Proving Temple's hypothesis for ¹A′, ³A′ and ³A″ in He₂H³⁺ (triangle with sides R and 3R/2 at 90°, R = 1.25 bohr)

Two electrons move in the continuum around fixed nuclei: H is a distance R from He(1) and He(2) is 3R/2 from it, at an angle of 90°, where R = 1.25. In atomic units Ĥ = h₁ + h₂ + 1/r₁₂, with h = −∇²/2 − 1/r_H − 2/r_He(1) − 2/r_He(2). Energies omit the nuclear repulsion, 2/1.25 + 4/1.875 + 2/2.253 ≈ 4.621. The point group is Cs, with H at (1.25, 0, 0), He(1) at (0.25, −0.75, 0) and He(2) at (−0.88, 0.75, 0). In each of the sectors ¹A′ (totally symmetric), ³A′ and ³A″ (transforming like z), the levels are E₀ ≤ E₁ ≤ …, with each multiplet counted once. How much repulsion must a bound on E₁ keep for Temple's inequality to bound E₀?

Bounds are rounded outwards (lower ones and ρ down, upper ones up). Gaps and widths come from the printed numbers, and the gaps are rounded up.

For a normalized ψ of K symmetrized correlated Gaussians, λ = ⟨Ĥ⟩ is an upper bound and r = (Ĥ − λ)ψ is the residual. If λ < ρ ≤ E₁, then (Ĥ − E₀)(Ĥ − ρ) ≥ 0, which gives Temple's E₀ ≥ λ − ‖r‖²/(ρ − λ). Even with half its kinetic energy, h is certified to stay above −6.3. So with T the electrons' kinetic energy and any s > 0, Ĥ + c ≥ (T + s)/2 for c = 12.6 + s/2. Dividing the product by Ĥ + c discounts the residual's short wavelengths, and gives the weighted bound E₀ ≥ λ − μ(ρ + c)/(ρ − λ) for a certified μ ≥ 2⟨r|(T + s)⁻¹|r⟩. Both norms are rounded up far enough to cover the rounding of λ.

The states of h below −0.6 are counted by the eigenvalues above 1 of its Birman–Schwinger kernel. Expanding that in 1950 Sturmians, with a bound on the rest, shows that eigenvalue number 30 is at most 0.974, so there are only 29: 19×a′ + 10×a″. Gaussian orbitals |i⟩ approximate those, and 8×a′ + 3×a″ more, marked °, allow for correlation. Bounds on their residuals prove h ≥ Σ eᵢ|i⟩⟨i| − 0.6(1 − P), where P projects on all 40. These are the main ones used below, with their radius about the centre of charge, their mean inverse distance from each kind of centre (which shows where they sit) and their e:

orbital | √⟨r²⟩ | ⟨1/r_H⟩ | ⟨1/r_He(1)⟩ | ⟨1/r_He(2)⟩ | e
1a′ | 1.08 | 0.82 | 1.70 | 0.81 | −3.996
2a′ | 1.35 | 0.55 | 0.89 | 1.79 | −3.377
3a′ | 1.60 | 1.17 | 0.85 | 0.50 | −2.306
1a″ | 1.77 | 0.57 | 0.67 | 0.57 | −1.957
4a′ | 2.1 | 0.63 | 0.68 | 0.59 | −1.691
5a′ | 2.2 | 0.46 | 0.67 | 0.62 | −1.601
2a″ | 2.4 | 0.46 | 0.50 | 0.54 | −1.350
7a′ | 2.9 | 0.36 | 0.44 | 0.55 | −1.321
3a″ | 2.7 | 0.44 | 0.44 | 0.39 | −1.185
9a′ | 3.4 | 0.45 | 0.41 | 0.32 | −1.096
4a″ | 3.7 | 0.33 | 0.37 | 0.33 | −1.018
7a″ | 4.7 | 0.27 | 0.28 | 0.30 | −0.756
19a′ | 5.9 | 0.26 | 0.24 | 0.21 | −0.651
27a′° | 2.7 | 0.78 | 1.53 | 0.52 | −0.030

Without repulsion a configuration has its bare energy, the sum of its e. A state with an electron outside P is only known to lie above −3.996 − 0.6 = −4.596, a ceiling on every bound from these orbitals. Bazley's projection restores part of the repulsion: by Cauchy–Schwarz, 1/r₁₂ is at least the operator that is (Q r₁₂ Q)⁻¹ on a set Q of configurations and 0 elsewhere, so that replacement lowers every level. A bound is set either by an eigenvalue of the matrix inside Q or by something left outside. Q starts from the lowest two configurations. Each later step adds the lowest one outside if that holds the bound down, and otherwise the one that gains most at that step. The first few give a certificate: with their bare energies D on a diagonal and a rounded matrix M ≥ Q r₁₂ Q, completing squares in D + M⁻¹ − x leaves as many negative ones as there are eigenvalues below x. That is done with the exact M⁻¹ and shown rounded, without terms under 0.0005, and rounding M and x can leave it a little below the table's row for the same configurations. The conclusions use each table's last row, and not these short certificates. Each table also shows how far below λ the two bounds on E₀ fall with that ρ, rounded up.

¹A′ has 27·28/2 (a′⊗a′) + 13·14/2 (a″⊗a″) = 469 configurations. With K = 256 (47 s), λ = −7.108996, ‖r‖² = 0.148, s = 2, c = 13.6 and μ = 1.42×10⁻⁵.

added to Q | its bare energy | ρ set by | ρ | ρ − λ | Temple gap | weighted gap
nothing |  | 1a′ 2a′ | −7.373 | −0.264004 | no bound | no bound
(1a′)² | −3.996 − 3.996 = −7.992 | Q's matrix | −7.215 | −0.106004 | no bound | no bound
1a′ 2a′ | −3.996 − 3.377 = −7.373 | (2a′)² | −6.754 | 0.354996 | 0.417 | 0.000274
(2a′)² | −3.377 − 3.377 = −6.754 | Q's matrix | −6.573 | 0.535996 | 0.277 | 0.000187
1a′ 7a′ | −3.996 − 1.321 = −5.317 | Q's matrix | −6.562 | 0.546996 | 0.271 | 0.000183
2a′ 5a′ | −3.377 − 1.601 = −4.978 | Q's matrix | −6.554 | 0.554996 | 0.267 | 0.000181
1a′ 5a′ | −3.996 − 1.601 = −5.597 | Q's matrix | −6.545 | 0.563996 | 0.263 | 0.000178
all 469 |  | Q's matrix | −6.461 | 0.647996 | 0.229 | 0.000157

In this order it takes two configurations to lift ρ above λ. For the first three, with x = −6.574:

rows of M | rows of M⁻¹, to four decimals | diagonal of D + M⁻¹ − x
1.286  −0.284  0.313 | 0.8445  0.1351  −0.1522 | −0.5735
−0.284  1.380  −0.351 | 0.1351  0.7947  0.1661 | −0.0043
0.313  −0.351  1.425 | −0.1522  0.1661  0.7761 | 0.5961

The quadratic form is about 0.596(v₃ − 0.255v₁ + 0.279v₂)² − 0.612(v₁ − 0.290v₂)² + 0.0008v₂². Outside Q nothing is below 1a′ 3a′ at −6.302, so E₁ ≥ −6.574, against the table's −6.573.

³A′ has 27·26/2 (a′⊗a′) + 13·12/2 (a″⊗a″) = 429 configurations. With K = 256 (47 s), λ = −6.8275802, ‖r‖² = 0.108, s = 2, c = 13.6 and μ = 6.62×10⁻⁶.

added to Q | its bare energy | ρ set by | ρ | ρ − λ | Temple gap | weighted gap
nothing |  | 1a′ 3a′ | −6.302 | 0.5255802 | 0.206 | 0.0000920
1a′ 2a′ | −3.996 − 3.377 = −7.373 | 1a′ 3a′ | −6.302 | 0.5255802 | 0.206 | 0.0000920
1a′ 3a′ | −3.996 − 2.306 = −6.302 | Q's matrix | −5.771 | 1.0565802 | 0.103 | 0.0000491
1a′ 9a′ | −3.996 − 1.096 = −5.092 | Q's matrix | −5.765 | 1.0625802 | 0.102 | 0.0000489
3a′ 5a′ | −2.306 − 1.601 = −3.907 | Q's matrix | −5.760 | 1.0675802 | 0.102 | 0.0000487
1a′ 27a′° | −3.996 − 0.030 = −4.026 | Q's matrix | −5.757 | 1.0705802 | 0.101 | 0.0000485
1a′ 19a′ | −3.996 − 0.651 = −4.647 | Q's matrix | −5.754 | 1.0735802 | 0.101 | 0.0000484
all 429 |  | Q's matrix | −5.725 | 1.1025802 | 0.0980 | 0.0000473

Dropping the repulsion already gives ρ > λ. For the first three, with x = −5.766:

rows of M | rows of M⁻¹, to four decimals | diagonal of D + M⁻¹ − x
2.007  −0.029  0.003 | 0.4984  0.0077  0.0003 | −1.1086
−0.029  1.884  −0.331 | 0.0077  0.5403  0.0535 | 0.0043
0.003  −0.331  3.342 | 0.0003  0.0535  0.3045 | 0.9785

The quadratic form is about −1.109(v₁ − 0.007v₂)² + 0.979(v₃ + 0.055v₂)² + 0.0014v₂². Outside Q nothing is below 1a′ 4a′ at −5.687, so E₁ ≥ −5.766, against the table's −5.765.

³A″ has 27·13 (a′⊗a″) = 351 configurations. With K = 256 (69 s), λ = −5.402727, ‖r‖² = 0.101, s = 2, c = 13.6 and μ = 4.44×10⁻⁵.

added to Q | its bare energy | ρ set by | ρ | ρ − λ | Temple gap | weighted gap
nothing |  | 1a′ 2a″ | −5.346 | 0.056727 | 1.79 | 0.006461
1a′ 1a″ | −3.996 − 1.957 = −5.953 | 1a′ 2a″ | −5.346 | 0.056727 | 1.79 | 0.006461
1a′ 2a″ | −3.996 − 1.350 = −5.346 | 2a′ 1a″ | −5.334 | 0.068727 | 1.47 | 0.005341
2a′ 1a″ | −3.377 − 1.957 = −5.334 | 1a′ 3a″ | −5.181 | 0.221727 | 0.456 | 0.001686
1a′ 3a″ | −3.996 − 1.185 = −5.181 | 1a′ 4a″ | −5.014 | 0.388727 | 0.260 | 0.000981
1a′ 4a″ | −3.996 − 1.018 = −5.014 | Q's matrix | −4.954 | 0.448727 | 0.226 | 0.000856
1a′ 7a″ | −3.996 − 0.756 = −4.752 | Q's matrix | −4.949 | 0.453727 | 0.223 | 0.000847
all 351 |  | Q's matrix | −4.932 | 0.470727 | 0.215 | 0.000818

Dropping the repulsion already gives ρ > λ. For the first three, with x = −4.956:

rows of M | rows of M⁻¹, to four decimals | diagonal of D + M⁻¹ − x
2.02  −0.14  −0.08 | 0.4980  0.0297  0.0215 | −0.4990
−0.14  2.49  −0.20 | 0.0297  0.4064  0.0393 | 0.0164
−0.08  −0.20  2.13 | 0.0215  0.0393  0.4740 | 0.0960

The quadratic form is about −0.499(v₁ − 0.060v₂ − 0.043v₃)² + 0.0969(v₃ + 0.419v₂)² + 0.0012v₂². Outside Q nothing is below 1a′ 3a″ at −5.181, so E₁ ≥ −5.181.

Below, E₀ is enclosed by λ and the smallest gap. Separate Ritz calculations bound E₁ from above. The width of E₀'s enclosure is given relative to the ionization energy (the ion's ground energy, from a separate trial function, less this level's upper bound: −3.993 + 7.108 = 3.115 for ¹A′, −3.993 + 6.827 = 2.834 for ³A′, −3.993 + 5.402 = 1.409 for ³A″).

sector | leading configurations of E₀ → E₁ (uncertified) | E₀ | width | E₁ | E₁ − E₀
¹A′ | (1a′)² (83%) → 1a′ 2a′ (78%) | [−7.109153, −7.108996] | 0.0050% | [−6.461, −6.392] | [0.647, 0.718]
³A′ | 1a′ 2a′ (over 99%) → 1a′ 3a′ (97%) | [−6.8276275, −6.8275802] | 0.0017% | [−5.725, −5.710] | [1.102, 1.118]
³A″ | 1a′ 1a″ (97%) → 1a′ 2a″ (79%) | [−5.403545, −5.402727] | 0.058% | [−4.932, −4.915] | [0.470, 0.489]

The second Ritz value of ψ's Gaussians, −5.680 in ³A′ and −4.900 in ³A″, is above E₁ and would be a false ρ. The lowest triplet is ³A′, as the same methods give ³A″ ≥ −5.403545.